Critical couplings of the tail 1/r⁴ with interior 3, from Birman–Schwinger traces

In the continuum in three dimensions, H = −∇² − g v(r) (ħ = 1, mass ½), with v(r) = 3 for r < 1 and v(r) = 1/r⁴ beyond. Bound states with ℓ = 3 appear at couplings g₁ < g₂ < …. Bound the first two from the sums Tₙ = Σⱼ gⱼ⁻ⁿ, then repeat for ℓ = 4 and for ℓ = 5.

Bounds are rounded outwards (lower ones down, upper ones up). Percentages come from the printed numbers.

At zero energy and r < 1 the radial function is r³f, with f″ + 8f′/r = −g v f and f(0) = 1, and for r > 1 the decaying radial function is h/r⁴, with h″ − 6h′/r = −g v h and h(∞) = 1. They match when the Jost function D(g) = f h + (f′h − f h′)/7, at r = 1, vanishes. In f = Σ(−g)ⁿfₙ and h = Σ(−g)ⁿhₙ, each order multiplies by v and then turns r^p into r^(p+2)/((p + 2)(p + 9)) inside, and r^(−p) into r^(2−p)/((p − 2)(p + 5)) outside. With D = Σ(−g)ⁿdₙ:

f₁ = r²/6 and h₁ = 1/(18r²), so at r = 1, f₁ = 1/6, f₁′ = 1/3, h₁′ = −1/9
d₁ = 3/14 + 1/14 = 2/7 ≈ 0.2857143
f₂ = r⁴/88 and h₂ = 1/(792r⁴), so at r = 1, f₂ = 1/88, f₂′ = 1/22, h₂′ = −1/198
d₂ = 1/56 + 11/756 + 1/504 = 13/378 ≈ 0.03439153
f₃ = r⁶/2288 and h₃ = 1/(61776r⁶), so at r = 1, f₃ = 1/2288, f₃′ = 3/1144, h₃′ = −1/10296
d₃ = 1/1232 + 13/11088 + 13/33264 + 1/33264 = 5/2079 ≈ 0.002405002
d₄ = 89/792792, d₅ = 1013/267567300, d₆ = 851/8760351600

Decimals are shown rounded, and later steps use unrounded values. D is the determinant Π(1 − g/gⱼ) of a positive kernel, so T₁ = d₁, T₂ = d₁T₁ − 2d₂, and so on by Newton's identities:

T₂ = 4/49 − 13/189 = 17/1323 ≈ 0.01284958
T₃ = 34/9261 − 13/1323 + 5/693 = 4/3773 ≈ 0.001060164
T₄ = 8/26411 − 221/500094 + 10/14553 − 89/198198 = 272807/2753267517 ≈ 0.00009908481
T₅ ≈ 9.607660×10⁻⁶, T₆ ≈ 9.434018×10⁻⁷

Positivity means Tₙ^(−1/n) < g₁ < Tₙ₋₁/Tₙ. By Bonferroni's inequalities, the first zero of D cut off at order n is a lower bound for odd n and an upper one for even n. A validated node count gives 10.10608 < g₁ < 10.10609, and brackets give each printed bound's relative error, from the middle of that interval.

n | Tₙ^(−1/n) | Tₙ₋₁/Tₙ | zero at order n
1 | 3.5 (65%) | none | 3.5 (65%)
2 | 8.8 (13%) | 22.3 (121%) | none
3 | 9.80 (3.0%) | 12.2 (21%) | 6.0 (41%)
4 | 10.023 (0.82%) | 10.70 (5.9%) | none
5 | 10.080 (0.26%) | 10.32 (2.1%) | 8.4 (17%)
6 | 10.0975 (0.085%) | 10.185 (0.78%) | none

Four traces also define a 2×2 Ritz problem, (T₁ − gT₂)(T₃ − gT₄) = (T₂ − gT₃)², or g² − (1091826/11095)g + 1463319/1585 = 0. Its roots G₁ ≈ 10.50266 and G₂ ≈ 87.904 give g₁ ≤ 10.51, 1.5 times closer than T₃/T₄, and g₂ ≤ 88.0. Taking G₂⁻⁴ ≈ 1.67×10⁻⁸ out of T₄ raises that trace's bound from 10.02301 to g₁ ≥ 10.02343, which removes 0.51% of its error. Taking G₁⁻³ ≈ 0.00086318 out of T₃ gives g₂ ≥ 17.1, which is 30% below the node count's g₂ ≈ 24.590.

For ℓ = 4, the divisors are (p + 2)(p + 11) and (p − 2)(p + 7), and D = f h + (f′h − f h′)/9:
f₁ = 3r²/22 and h₁ = 1/(22r²), so at r = 1, f₁ = 3/22, f₁′ = 3/11, h₁′ = −1/11
d₁ = 1/6 + 1/18 = 2/9 ≈ 0.2222222
f₂ = 9r⁴/1144 and h₂ = 1/(1144r⁴), so at r = 1, f₂ = 9/1144, f₂′ = 9/286, h₂′ = −1/286
d₂ = 1/88 + 13/1452 + 1/792 = 47/2178 ≈ 0.02157943
f₃ = 3r⁶/11440 and h₃ = 1/(102960r⁶), so at r = 1, f₃ = 3/11440, f₃′ = 9/5720, h₃′ = −1/17160
d₃ = 1/2288 + 15/25168 + 5/25168 + 1/61776 = 53/42471 ≈ 0.001247910
d₄ = 3251/66254760
T₂ = 4/81 − 47/1089 = 61/9801 ≈ 0.006223855
T₃ = 122/88209 − 47/9801 + 53/14157 = 380/1146717 ≈ 0.0003313808
T₄ = 760/10320453 − 2867/21346578 + 106/382239 − 3251/16563690 ≈ 0.00002037366
Then g² − 145.0909g + 79110405/38507 = 0, so 14.88 ≤ g₁ ≤ 15.91 and, from T₃, 22.9 ≤ g₂ ≤ 129.2.

For ℓ = 5, the divisors are (p + 2)(p + 13) and (p − 2)(p + 9), and D = f h + (f′h − f h′)/11:
f₁ = 3r²/26 and h₁ = 1/(26r²), so at r = 1, f₁ = 3/26, f₁′ = 3/13, h₁′ = −1/13
d₁ = 3/22 + 1/22 = 2/11 ≈ 0.1818182
f₂ = 3r⁴/520 and h₂ = 1/(1560r⁴), so at r = 1, f₂ = 3/520, f₂′ = 3/130, h₂′ = −1/390
d₂ = 9/1144 + 45/7436 + 1/1144 = 5/338 ≈ 0.01479290
f₃ = 3r⁶/17680 and h₃ = 1/(159120r⁶), so at r = 1, f₃ = 3/17680, f₃′ = 9/8840, h₃′ = −1/26520
d₃ = 3/11440 + 51/148720 + 17/148720 + 1/102960 = 61/83655 ≈ 0.0007291853
d₄ = 1409/56885400
T₂ = 4/121 − 5/169 = 71/20449 ≈ 0.003472052
T₃ = 142/224939 − 5/1859 + 61/27885 = 436/3374085 ≈ 0.0001292202
T₄ = 872/37114935 − 355/6911762 + 122/920205 − 1409/14221350 ≈ 5.635628×10⁻⁶
Then g² − 200.7438g + 3986.797 = 0, so 20.52 ≤ g₁ ≤ 22.4 and, from T₃, 29.3 ≤ g₂ ≤ 179.

In these two cases node counts give g₁ ≈ 15.078 and 20.897, and g₂ ≈ 32.948 and 42.218, so g₂/g₁ goes from 2.43 to 2.19 and 2.02. Bargmann's 1/T₁ now falls short of g₁ by 70% and 74%, and T₂^(−1/2) by 16% and 19%. These intervals don't order the second ℓ = 3 level and the first ℓ = 5 level, which the node count puts at g ≈ 24.590 and 20.897.